Three-index conditions on a few orbitals: triplet difluorocarbene (CF₂), (6e, 6o)

The model geometry, chosen for the triplet, is C2v, with these bond lengths in Å: each C–F 1.31. Angle: F1–C–F2 120°. H is the Coulomb Hamiltonian of 6 electrons in the 6 natural orbitals of a ³B₁ CASSCF/STO-3G solution, with 9 inner orbitals (4 a₁, 1 a₂, 1 b₁, 3 b₂) kept full. This finite model is defined by its integrals in double precision, and its lower bounds say nothing about the continuum.

Orbitals (C2v labels; main atomic weights):
1 (a₁): σ(C–F); F 2p 61%, C 2s 35%
2 (b₂): σ(C–F); F 2p 70%, C 2p 30%
3 (a₁): on C; C 2p 50%, C 2s 34%
4 (b₁): C 2pπ
5 (a₁): σ*(C–F); C 2p 35%, F 2p 30%, C 2s 27%
6 (b₂): σ*(C–F); C 2p 64%, F 2p 27%

The determinant Φ with occupations |221100⟩ and unpaired spins up lies at −233.3618 hartree. E is H's lowest triplet eigenvalue, in millihartree (mEh) from there, and −E will be called the correlation energy. On which orbitals must T1 and T2′ be imposed to mend the DQG lower bound?

Energy bounds are rounded outwards (lower ones down, upper ones up). The gaps and percentages that follow come from the printed numbers.

⟨H⟩ is linear in the one- and two-electron density matrices (the moments), so its minimum under conditions that every state obeys is a lower bound, here certified in interval arithmetic. The minimizing moments are called the optimum. With annihilators a, occupations n = a†a and their total N, ⟨B†B⟩ ≥ 0 for any linear combination B of monomials aa (D), a†a† (Q) or a†a (G). For aaa (T1) or a†aa (T2), the three-electron terms cancel in ⟨B†B + BB†⟩ ≥ 0. T2′ is ⟨B†B + CC†⟩ ≥ 0, where C is of type a†aa and B adds single annihilators to it. With S_z = S = 1, the sum rules are ⟨X(N↑ − 4)⟩ = ⟨X(N↓ − 2)⟩ = ⟨XS₊⟩ = 0 for X = 1 or a†a.

Full CI (51 ³B₁ functions) gives a state Ψ with the leading weights |221100⟩ 0.974, |111111⟩ 0.0058, |201102⟩ 0.0030, |121110⟩ 0.0029, |201120⟩ 0.0027, |021120⟩ 0.0026 and occupations 1.981, 1.974, 1.001, 1.000, 0.025, 0.019. Ψ proves E ≤ −42.4884 and is numerically exact, so a lower bound's gap to that is its own slack. DQG gives E ≥ −45.35 in 0.2 s, a gap of 2.8616 mEh, or 6.7% of the correlation energy.

Restricted to k orbitals, T1 and T2′ are matrices with one row for each operator, or C(2k,3) + 2k C(2k,2) + 2k rows. The DQG optimum, with (uncertified) occupations 1.979, 1.972, 1.001, 1.000, 0.026, 0.021, violates them by over 10⁻⁵ on 5 of the 15 pairs, 17 of the 20 triples and 15 of the 15 quadruples of orbitals. An eigenvalue is the least value of a condition's mean square over B with coefficients of norm 1. Each line below adds the conditions on one of the most violated sets to DQG, or on all sets of a size at once, as separate matrices.
orbitals | rows | lowest eigenvalue | E ≥ | DQG gap closed
{2,4} | 32 | −0.00050 | −45.34 | 0.3%
{4,6} | 32 | −0.00033 | −45.34 | 0.3%
{1,3,5} | 116 | −0.0014 | −45.00 | 12%
{2,5,6} | 116 | −0.00074 | −45.33 | 0.7%
{2,4,6} | 116 | −0.00050 | −45.33 | 0.7%
{1,2,3,5} | 288 | −0.0026 | −44.431 | 32%
{1,2,3,6} | 288 | −0.0025 | −44.73 | 22%
{2,3,5,6} | 288 | −0.0023 | −44.77 | 20%
{1,3,5,6} | 288 | −0.0020 | −44.66 | 24%
all pairs | 480 | – | −45.33 | 0.7%
all triples | 2320 | – | −44.91 | 15%
all quadruples | 4320 | – | −43.747 | 56%

Now grow the best of those quadruples, 1, 2 [σ(C–F)], 3 [on C] and 5 [σ*(C–F)], by adding each time the orbital that exposes the lowest eigenvalue. The DQG optimum violates T1 on the set. Take B₁ = a₂↓a₂↑a₁↓, B₂ = a₅↓a₅↑a₁↓ and B₃ = a₅↑a₃↓a₁↓ (braces are anticommutators).
rounded mean of | Ψ | DQG
{B₁†, B₁} = n₁↓n₂↑n₂↓ + (1−n₁↓)(1−n₂↑)(1−n₂↓) = 1 − n₁↓ − n₂↑ − n₂↓ + n₁↓n₂↑ + n₁↓n₂↓ + n₂↑n₂↓ | 0.9748 | 0.9792
{B₂†, B₂} = n₁↓n₅↑n₅↓ + (1−n₁↓)(1−n₅↑)(1−n₅↓) | 0.0051 | 0.0030
{B₃†, B₃} = n₁↓n₃↓n₅↑ + (1−n₁↓)(1−n₃↓)(1−n₅↑) | 0.0039 | 0.0023
{B₁†, B₂} = [n₁↓ + (1−n₁↓)]a†₂↑a†₂↓a₅↓a₅↑ = a†₂↑a†₂↓a₅↓a₅↑ | −0.0517 | −0.0505
{B₁†, B₃} = [n₁↓ + (1−n₁↓)]a†₂↑a†₂↓a₅↑a₃↓ = a†₂↑a†₂↓a₅↑a₃↓ | 0.0369 | 0.0468
{B₂†, B₃} = −[n₁↓n₅↑ − (1−n₁↓)(1−n₅↑)]a†₅↓a₃↓ = (1 − n₁↓ − n₅↑)a†₅↓a₃↓ | −0.0003 | −0.0002
For B = B₁ + 7B₂ − 8B₃, the last column gives ⟨B†B + BB†⟩ = 0.9792 + 49×0.0030 + 64×0.0023 − 14×0.0505 − 16×0.0468 + 112×0.0002 = −0.1600, against 0.1937 in Ψ.
The DQG optimum violates T2′ on the set. Take B₁ = a†₅↓a₂↓a₁↓, B₂ = a†₃↓a₂↓a₁↓ and B₃ = a†₂↑a₅↑a₁↓.
rounded mean of | Ψ | DQG
{B₁†, B₁} = n₁↓n₂↓(1−n₅↓) + (1−n₁↓)(1−n₂↓)n₅↓ = n₅↓ + n₁↓n₂↓ − n₁↓n₅↓ − n₂↓n₅↓ | 0.9751 | 0.9792
{B₂†, B₂} = n₁↓n₂↓(1−n₃↓) + (1−n₁↓)(1−n₂↓)n₃↓ | 0.9751 | 0.9788
{B₃†, B₃} = n₁↓(1−n₂↑)n₅↑ + (1−n₁↓)n₂↑(1−n₅↑) | 0.0054 | 0.0030
{B₁†, B₂} = −[n₁↓n₂↓ − (1−n₁↓)(1−n₂↓)]a†₃↓a₅↓ = (1 − n₁↓ − n₂↓)a†₃↓a₅↓ | 0.0001 | 0.0005
{B₁†, B₃} = [n₁↓ + (1−n₁↓)]a†₂↑a†₂↓a₅↓a₅↑ = a†₂↑a†₂↓a₅↓a₅↑ | −0.0517 | −0.0505
{B₂†, B₃} = −[n₁↓ + (1−n₁↓)]a†₂↑a†₂↓a₅↑a₃↓ = −a†₂↑a†₂↓a₅↑a₃↓ | −0.0369 | −0.0468
For B = B₁ + B₂ + 15B₃, the last column gives ⟨B†B + BB†⟩ = 0.9792 + 0.9788 + 225×0.0030 + 2×0.0005 − 30×0.0505 − 30×0.0468 = −0.2850, against 0.5074 in Ψ. With 288 rows on {1,2,3,5} (0.3 s), E ≥ −44.431: 32% of the DQG gap is closed.

Adding orbital 4 or 6 would expose an eigenvalue of −0.0017 or −0.0034, so 6 [σ*(C–F)] is next. The previous optimum violates T1 on the enlarged set. Take B₁ = a₅↑a₂↓a₂↑ and B₂ = a₆↑a₂↑a₁↓.
rounded mean of | Ψ | optimum
{B₁†, B₁} = n₂↑n₂↓n₅↑ + (1−n₂↑)(1−n₂↓)(1−n₅↑) = 1 − n₂↑ − n₂↓ − n₅↑ + n₂↑n₂↓ + n₂↑n₅↑ + n₂↓n₅↑ | 0.0094 | 0.0081
{B₂†, B₂} = n₁↓n₂↑n₆↑ + (1−n₁↓)(1−n₂↑)(1−n₆↑) | 0.0051 | 0.0033
{B₁†, B₂} = −[n₂↑ + (1−n₂↑)]a†₂↓a†₅↑a₆↑a₁↓ = −a†₂↓a†₅↑a₆↑a₁↓ | 0.0063 | 0.0060
In the last column the cross term's size exceeds the Cauchy–Schwarz limit √(0.0081×0.0033) = 0.0052. For B = B₁ − 2B₂, ⟨B†B + BB†⟩ = 0.0081 + 4×0.0033 − 4×0.0060 = −0.0027, against 0.0046 in Ψ.
The previous optimum violates T2′ on the enlarged set. Take B₁ = a†₁↓a₅↑a₂↑ and B₂ = a†₂↓a₆↑a₂↑.
rounded mean of | Ψ | optimum
{B₁†, B₁} = (1−n₁↓)n₂↑n₅↑ + n₁↓(1−n₂↑)(1−n₅↑) = n₁↓ − n₁↓n₂↑ − n₁↓n₅↑ + n₂↑n₅↑ | 0.00930 | 0.00793
{B₂†, B₂} = n₂↑(1−n₂↓)n₆↑ + (1−n₂↑)n₂↓(1−n₆↑) | 0.00511 | 0.00399
{B₁†, B₂} = −[n₂↑ + (1−n₂↑)]a†₂↓a†₅↑a₆↑a₁↓ = −a†₂↓a†₅↑a₆↑a₁↓ | 0.00628 | 0.00600
In the last column the cross term's size exceeds the Cauchy–Schwarz limit √(0.00793×0.00399) = 0.00563. For B = 2B₁ − 3B₂, ⟨B†B + BB†⟩ = 4×0.00793 + 9×0.00399 − 12×0.00600 = −0.00437, against 0.00783 in Ψ. With 580 rows on {1,2,3,5,6} (0.9 s), E ≥ −42.5398: 98% of the DQG gap is closed.

Orbital 4 [C 2pπ] comes last. The previous optimum violates T1 on the enlarged set. For B = a₅↑a₄↓a₄↑, {B†, B} = n₄↑n₄↓n₅↑ + (1−n₄↑)(1−n₄↓)(1−n₅↑) = 1 − n₄↑ − n₄↓ − n₅↑ + n₄↑n₄↓ + n₄↑n₅↑ + n₄↓n₅↑ has the rounded mean 0.00000 in Ψ, but −0.00004 in that optimum. With 1,024 rows on {1,2,3,4,5,6} (1.4 s), E ≥ −42.4920: 99.9% of the DQG gap is closed, and 0.0036 mEh (0.0085% of the correlation energy) is left.

Leaving one orbital out loses part of the full gain, from DQG to T1 and T2′ on all orbitals:
orbital | occupation in Ψ | E ≥ | share of the full gain lost
1 [σ(C–F)] | 1.981 | −44.481 | 70%
2 [σ(C–F)] | 1.974 | −44.058 | 55%
3 [on C] | 1.001 | −44.472 | 69%
4 [C 2pπ] | 1.000 | −42.5398 | 1.7%
5 [σ*(C–F)] | 0.025 | −44.59 | 73%
6 [σ*(C–F)] | 0.019 | −43.953 | 51%

So 5 of the 6 orbitals, with 57% of the rows, bring 98% of what all 6 gain.